The Hartree–Fock weight in the phenalenyl radical, from energy moments

The phenalenyl radical, C₁₃H₉, has the SMILES [CH]1C=Cc2cccc3cccc1c23, whose order numbers its heavy atoms. It is held planar, with these (y, z) in Å and their images under y → −y: C1 (−1.21, −2.13), C2 (0, −2.82), C4 (1.24, −0.72), C5 (2.45, 0.02), C6 (2.44, 1.41), C7 (1.24, 2.12), C8 (0, 1.43), C13 (0, 0). Hydrogens lie on the outer bisectors, with C–H = 1.09 Å. Ĥ is the Coulomb Hamiltonian of 7 of its 13 valence π electrons (80 electrons in all are frozen) in 7 orbitals: π₄² π₅² π₆² π₇¹ of Hartree–Fock (ROHF) in 6-31G, and the lowest 3 of the 6 virtual π combinations closest to the STO-3G space. Its rounded integrals define a finite-basis problem, not the continuum one. Energies are in mEh, with totals counted from E(ROHF) = −497.351 Eh. The spin-averaged Fock levels are π₄ −330 (15% each on C1 and C3), π₅ −329 (23% on C8), π₆ −327 (24% each on C13 and C2), π₇ −96 (18% each on C7 and C9), π₈ 217 (25% on C2), π₉ 221 (24% on C8) and π₁₀ 222 (15% each on C12 and C4). Percentages are uncertified weights of orbitals on atoms and, below, of vectors in excitations i → a of the ROHF determinant (only the largest are listed).

ψ is the lowest of 392 ²A₂ states (in C₂v), with energy E₀. Bound w = |⟨Φ|ψ⟩|², for the ROHF determinant Φ, from its Lanczos coefficients a_k (diagonal) and b_k, which encode its energy moments, and a sharp floor under the second level. Bounds are rounded outwards. Widths are taken from the printed bounds; other table entries, intermediate steps and diagnostics use unrounded values.

As exceptions, (V/D)², the share of the variance and the share of the slack come from the printed numbers.

The second ²A₂ level (78% π₄ → π₇), rounded down, is β = 101. A verified Cholesky factorization of Ĥ − β plus a rank-one term proves that only ψ lies below it (this step needs the whole matrix, and is not timed below). So w is Φ's whole weight below 101. These are the heaviest excitations in ψ, each with the norm V and mean energy D of its part of ĤΦ, and the first-order weight (V/D)² (all uncertified):
excitation | coupling V | energy D | (V/D)² | weight in ψ
π₄ → π₁₀ | 56 | 411 | 0.019 | 0.018
π₅ → π₉ | 43 | 361 | 0.014 | 0.014
π₆ → π₈ | 25 | 327 | 0.0058 | 0.0076
π₄ π₆ → π₈ π₁₀ | 54 | 734 | 0.0054 | 0.0067
π₅² → π₉² | 56 | 697 | 0.0065 | 0.0067

Their V² make up 36% of the variance, b₁² = 178.97². With a₁ = 0, Cantelli's inequality gives w ≥ 101²/(101² + 178.97²) ≈ 0.241. Next, a₂ = 685.52, so the Ritz values are 342.76 ∓ √(342.76² + 178.97²) = −43.91 and 729.43. As E₀ is below the first, averaging (Ĥ − 729.43)² in Φ gives w ≤ (178.97² + 729.43²)/773.34² ≈ 0.944 (Gauss). For the other side, the pivots of the Lanczos matrix minus β start from d₁ = −101, with d₂ = 685.52 − 101 + 178.97²/101 = 901.7. Closing the chain with a* = β + b₂²/d₂ = 101 + 294.10²/901.7 = 196.9 makes β an eigenvalue, with the levels −73.1, 101 and 854.5 (Gauss–Radau) and the lowest eigenvector (1, −0.4084, 0.4448). No spectrum with these moments has less weight below β (Chebyshev–Markov–Stieltjes), so w ≥ 1/(1 + 0.4084² + 0.4448²) ≈ 0.732.

Repeating this for 8 steps (1 ms to find a_k and b_k), the lowest levels also enclose E₀ (Lehmann, Ritz). The last column uses the uncertified w = 0.91114:
k | a_k | b_k | d_k | a* | E₀ ≥ | E₀ ≤ | w ≥ | w ≤ | width/(1 − w)
1 | 0 | 179 | −101 | −216 | −317.2 | 0 | 0.241 | 1 | 8.5
2 | 686 | 294 | 902 | 197 | −73.1 | −43.9 | 0.732 | 0.944 | 2.4
3 | 969 | 475 | 772 | 393 | −55.7 | −49.2 | 0.860 | 0.925 | 0.73
4 | 1058 | 437 | 665 | 388 | −52.4 | −50.8 | 0.895 | 0.915 | 0.23
5 | 1236 | 482 | 848 | 375 | −51.46 | −51.12 | 0.9073 | 0.9123 | 0.056
6 | 1077 | 396 | 703 | 324 | −51.267 | −51.202 | 0.9103 | 0.9115 | 0.014
7 | 973 | 488 | 649 | 469 | −51.236 | −51.218 | 0.91088 | 0.91125 | 0.0042
8 | 1273 | 601 | 805 | 549 | −51.2277 | −51.2221 | 0.91105 | 0.91118 | 0.0015

At k = 3, 79% of the slack is in the lower bound, whose spectrum puts 0.082 at 101. The true second level has 0.00012, and the heaviest excited levels have 0.015 at 245 (50% π₆ → π₈), 0.024 at 349 (31% π₄ → π₁₀) and 0.0061 at 626 (15% π₅ π₆ → π₈ π₉), uncertified. Lowering β to 25 or −21 would leave w ≥ 0.735 or 0.344. Knowing E₀ = −51.22 would give Eckart's w ≥ 101/152.22 ≈ 0.663, and Gordon's w ≤ 1/(1 + (51.22/178.97)²) ≈ 0.925, and then [0.881, 0.915] at k = 2, [0.9036, 0.9118] at k = 3 and [0.9095, 0.9114] at k = 4.